Spin conditions in density-matrix bounds: the silylmethyl radical (H₃SiCH₂) with Si–H4 and Si–H5 at 2.5 Å, (5e, 5o)

The model geometry is Cs, with these bond lengths in Å: Si–C 1.85; C–H1, C–H2 1.09; Si–H3 1.50; Si–H4, Si–H5 1.49. Angles: H3–Si–C 112°, H4–Si–C 110°, H1–C–Si 123°. Dihedrals: H3–Si–C–H1 −89°, H4–Si–C–H1 31°, H5–Si–C–H1 151°. From there Si–H4 and Si–H5 are set to 2.5 Å, the pieces moving rigidly. H is the Coulomb Hamiltonian of 5 electrons in the 5 natural orbitals of a ²A′ CASSCF/def2-SVP solution, with 10 inner orbitals (8 a′, 2 a″) kept full. This finite model is defined by its integrals in double precision, and its lower bounds say nothing about the continuum.

Orbitals (Cs labels; main atomic weights):
1 (a′): σ(Si–H4, Si–H5); H4/H5 1s 44%, Si 3p 32%
2 (a″): σ(Si–H4, Si–H5); H4/H5 1s 63%, Si 3p 35%
3 (a′): C 2p
4 (a′): σ*(Si–H4, Si–H5); H4/H5 1s 51%, Si 3p 20%
5 (a″): σ*(Si–H4, Si–H5); Si 3p 60%, H4/H5 1s 37%

The determinant Φ with occupations |22100⟩ and unpaired spins up lies at −329.2959 hartree. E is H's lowest doublet eigenvalue, in millihartree (mEh) from there, and −E will be called the correlation energy. How much does each way of imposing the spin tighten the lower bound, and can the bounds order the doublet and the quartet of this H?

Energy bounds are rounded outwards (lower ones down, upper ones up). The gaps and percentages that follow come from the printed numbers.

⟨H⟩ is linear in the one- and two-electron density matrices (the moments), so its minimum under conditions that every state obeys is a lower bound, here certified in interval arithmetic. The minimizing moments are called the optimum. With annihilators a, occupations n = a†a and their total N, ⟨B†B⟩ ≥ 0 for any linear combination B of monomials aa (D), a†a† (Q) or a†a (G). For aaa (T1) or a†aa (T2), the three-electron terms cancel in ⟨B†B + BB†⟩ ≥ 0. T2′ is ⟨B†B + CC†⟩ ≥ 0, where C is of type a†aa and B adds single annihilators to it.

Full CI (39 ²A′ functions) gives a state Ψ with the leading weights |22100⟩ 0.814, |11111⟩ 0.073, |20120⟩ 0.040, |02120⟩ 0.025, |20102⟩ 0.017, |00122⟩ 0.0064 and occupations 1.840, 1.781, 1.003, 0.233, 0.143. Ψ proves E ≤ −94.680 and is numerically exact, so a lower bound's gap to that is its own slack. The lowest quartet (⁴A″, led by |21110⟩ 0.751, |12101⟩ 0.156) is at most −11.507 and the lowest sextet (⁶A′, led by |11111⟩ 1.00) is at most 100.0.

With only ⟨X(N − 5)⟩ = 0, for X = 1 or a†a, every spin is admitted. ⟨X(S_z − 1/2)⟩ = 0 admits every S ≥ 1/2. ⟨S²⟩ = 3/4 can also be put on spin-averaged moments. One can also fix ⟨S²⟩ together with any S_z of the doublet. In the top component, S_z = 1/2, which is Ψ's and has 3 ↑ and 2 ↓ electrons, ⟨S₋S₊⟩ = 3/4 − 1/2×3/2 = 0, so ⟨XS₊⟩ = 0 as well.

Lower bounds on E, with gaps over the correlation energy:
imposed | moments | DQG | DQG+T1 | DQG+T1+T2′ | seconds | ⟨S²⟩ at DQG
no spin | 106 | −97.93 (3.4%) | −95.181 (0.53%) | −94.779 (0.10%) | 0.07/0.1/0.3 | 0.55
S², averaged | 106 | −97.64 (3.1%) | −95.091 (0.43%) | −94.773 (0.098%) | 0.06/0.09/0.3 | 0.75
S_z = 1/2 alone | 249 | −95.836 (1.2%) | −94.750 (0.074%) | −94.684 (0.0042%) | 0.2/0.4/1.3 | 0.75
S², S_z = 1/2, S₊ | 249 | −95.794 (1.2%) | −94.746 (0.070%) | −94.683 (0.0032%) | 0.2/0.3/1.1 | 0.75

The top component closes 62% of the averaged DQG gap.

Even in the top component, the DQG optimum violates T1, for example on orbitals 1, 2 [σ(Si–H4, Si–H5)] and 5 [σ*(Si–H4, Si–H5)]. For B = a₅↑a₂↓a₁↓ (braces are anticommutators), {B†, B} = n₁↓n₂↓n₅↑ + (1−n₁↓)(1−n₂↓)(1−n₅↑) = 1 − n₁↓ − n₂↓ − n₅↑ + n₁↓n₂↓ + n₁↓n₅↑ + n₂↓n₅↑ has the mean 0.001 in Ψ, but −0.004 in that optimum. Alone, this inequality gives E ≥ −95.775, closing 1.7% of the gap.

There too, the DQG optimum violates T2, for example on orbitals 3 [C 2p] and 4, 5 [σ*(Si–H4, Si–H5)]. Take B₁ = a†₅↑a₅↓a₃↓ and B₂ = a†₅↑a₅↓a₄↓.
rounded mean of | Ψ | DQG
{B₁†, B₁} = n₃↓(1−n₅↑)n₅↓ + (1−n₃↓)n₅↑(1−n₅↓) = n₅↑ − n₃↓n₅↑ + n₃↓n₅↓ − n₅↑n₅↓ | 0.0376 | 0.0349
{B₂†, B₂} = n₄↓(1−n₅↑)n₅↓ + (1−n₄↓)n₅↑(1−n₅↓) | 0.0039 | −0.0002
{B₁†, B₂} = [(1−n₅↑)n₅↓ − n₅↑(1−n₅↓)]a†₃↓a₄↓ = −(n₅↑ − n₅↓)a†₃↓a₄↓ | 0.0104 | 0.0114
The last column's −0.0002 for B₂ is already impossible, and the cross term makes it worse. For B = B₁ − 2B₂, ⟨B†B + BB†⟩ = 0.0349 − 4×0.0002 − 4×0.0114 = −0.0115, against 0.0116 in Ψ. Alone, this 2×2 block gives E ≥ −95.775, closing 1.7% of the gap.

With averaged moments, the DQG optimum violates T1, for example on orbitals 1, 2 [σ(Si–H4, Si–H5)], 3 [C 2p] and 4, 5 [σ*(Si–H4, Si–H5)]. Take B₁ = a₅↑a₃↑a₁↓ and B₂ = a₄↑a₃↑a₂↓.
rounded mean of | averaged Ψ | DQG
{B₁†, B₁} = n₁↓n₃↑n₅↑ + (1−n₁↓)(1−n₃↑)(1−n₅↑) = 1 − n₁↓ − n₃↑ − n₅↑ + n₁↓n₃↑ + n₁↓n₅↑ + n₃↑n₅↑ | 0.041 | 0.054
{B₂†, B₂} = n₂↓n₃↑n₄↑ + (1−n₂↓)(1−n₃↑)(1−n₄↑) | 0.040 | 0.019
{B₁†, B₂} = [n₃↑ + (1−n₃↑)]a†₁↓a†₅↑a₄↑a₂↓ = a†₁↓a†₅↑a₄↑a₂↓ | −0.039 | −0.043
In the last column the cross term's size exceeds the Cauchy–Schwarz limit √(0.054×0.019) = 0.032. For B = B₁ + B₂, ⟨B†B + BB†⟩ = 0.054 + 0.019 − 2×0.043 = −0.013, against 0.003 in the averaged Ψ.

The quartet is bounded with averaged moments and ⟨S²⟩ = 15/4. With the top component's bounds and the two trial energies, that encloses its height above the doublet.
conditions | quartet ≥ | at least | at most
DQG | −35.3 | −35.3 − (−94.680) = 59.380 | −11.507 − (−95.794) = 84.287
DQG+T1 | −22.10 | −22.10 − (−94.680) = 72.580 | −11.507 − (−94.746) = 83.239
DQG+T1+T2′ | −22.07 | −22.07 − (−94.680) = 72.610 | −11.507 − (−94.683) = 83.176
DQG proves that the doublet is the lower of the two in these orbitals, and the last rung pins the splitting to a width of 10.566, or 13% of the trial energies' difference.